Two coupled potential curves

(a) A particle on the line with two internal states has H = −d²/dx² + [[V₁, C], [C, V₂]] (ħ²/2m = 1), with V₁ = 4x² + x, V₂ = x² − 4x + 2 and C = 5x. Enclose its lowest energy E₀.
(b) As in (a), with V₁ = 4x² + 4x.

Bounds are rounded outwards (lower ones down, upper ones up). Gaps and percentages come from the rounded numbers as printed.

(a) Each channel obeys −d²/dx² ≥ W′ − W² with a W of its own. So with Uᵢ = Vᵢ + Wᵢ′ − Wᵢ², H ≥ E if U₁ > E and (U₁ − E)(U₂ − E) ≥ C² everywhere.

Take W₁ = W₂ = 3x/4 − 13/8, and E = −23/4. Then
  U₁ − E = 55x²/16 + 55x/16 + 247/64 = (55/16)(x + 1/2)² + 3
  U₂ − E = 7x²/16 − 25x/16 + 375/64
  (U₁ − E)(U₂ − E) − C² = 385x⁴/256 − 495x³/128 − 4373x²/512 + 7225x/512 + 92625/4096 = (385/256)(x² − 9x/7 − 15/4)² + (5/192)(x − 15/2)² + 19x²/84
so E₀ ≥ −23/4 = −5.75.

Take W₁ = x/3 − 1 and W₂ = 5x/6 − 2, and E = −17/3. Then
  U₁ − E = 35x²/9 + 5x/3 + 5 = (5/36)(x + 6)² + 15x²/4
  U₂ − E = 11x²/36 − 2x/3 + 9/2
  (U₁ − E)(U₂ − E) − C² = 385x⁴/324 − 25x³/12 − 85x²/12 + 25x/6 + 45/2 = (x + 3/2)²[(385/324)(x − 183/77)² + 850/13167] + (125/304)(x − 21/5)²
so E₀ ≥ −17/3 > −5.667.

Upper bound. Put exp(−a(x − bᵢ)²/2) in channel i, with overlap exp(−a(b₁ − b₂)²/4). For a = 1, b₁ = 9/4 and b₂ = 5/2, the channels' energies are 1/2 + 2 + 45/2 = 25 and 1/2 + 1/2 − 7/4 = −3/4, and their coupling is 95e^(−1/64)/8. So E₀ ≤ 97/8 − √((103/8)² + 9025e^(−1/32)/64) < −5.265.

So −5.667 ≤ E₀ ≤ −5.265, a gap of 37% of the height above the lower adiabatic curve's minimum (1.09). Numerically (uncertified) E₀ ≈ −5.2760. On the same scale the lower bounds −5.750 and −5.667 miss it by 43% and 36%, and the upper by 1.0%.

(b) Take W₁ = W₂ = x/2 − 1, and E = −16/3. Then
  U₁ − E = 15x²/4 + 5x + 29/6 = (15/4)(x + 2/3)² + 19/6
  U₂ − E = 3x²/4 − 3x + 41/6
  (U₁ − E)(U₂ − E) − C² = 45x⁴/16 − 15x³/2 − 43x²/4 + 59x/3 + 1189/36 = (45/16)(x² − 4x/3 − 3)² + (9/8)(x − 34/27)² + 7687/1296
so E₀ ≥ −16/3 > −5.334.

Take W₁ = x/4 − 1/4 and W₂ = 3x/4 − 7/4, and E = −5. Then
  U₁ − E = 63x²/16 + 33x/8 + 83/16 = (63/16)(x + 11/21)² + 115/28
  U₂ − E = 7x²/16 − 11x/8 + 75/16
  (U₁ − E)(U₂ − E) − C² = 441x⁴/256 − 231x³/64 − 1273x²/128 + 781x/64 + 6225/256 = (441/256)(x² − 22x/21 − 7/2)² + (57/256)(x − 55/57)² + 175487/58368
so E₀ ≥ −5.

For a = 1, b₁ = 9/4 and b₂ = 5/2, the channels' energies are 1/2 + 2 + 117/4 = 127/4 and 1/2 + 1/2 − 7/4 = −3/4, and their coupling is 95e^(−1/64)/8. So E₀ ≤ 31/2 − √((65/4)² + 9025e^(−1/32)/64) < −4.518.

So −5.000 ≤ E₀ ≤ −4.518, a gap of 45% of the height above the lower adiabatic curve's minimum (1.07). Numerically (uncertified) E₀ ≈ −4.5322. On the same scale the lower bounds −5.334 and −5.000 miss it by 75% and 44%, and the upper by 1.3%.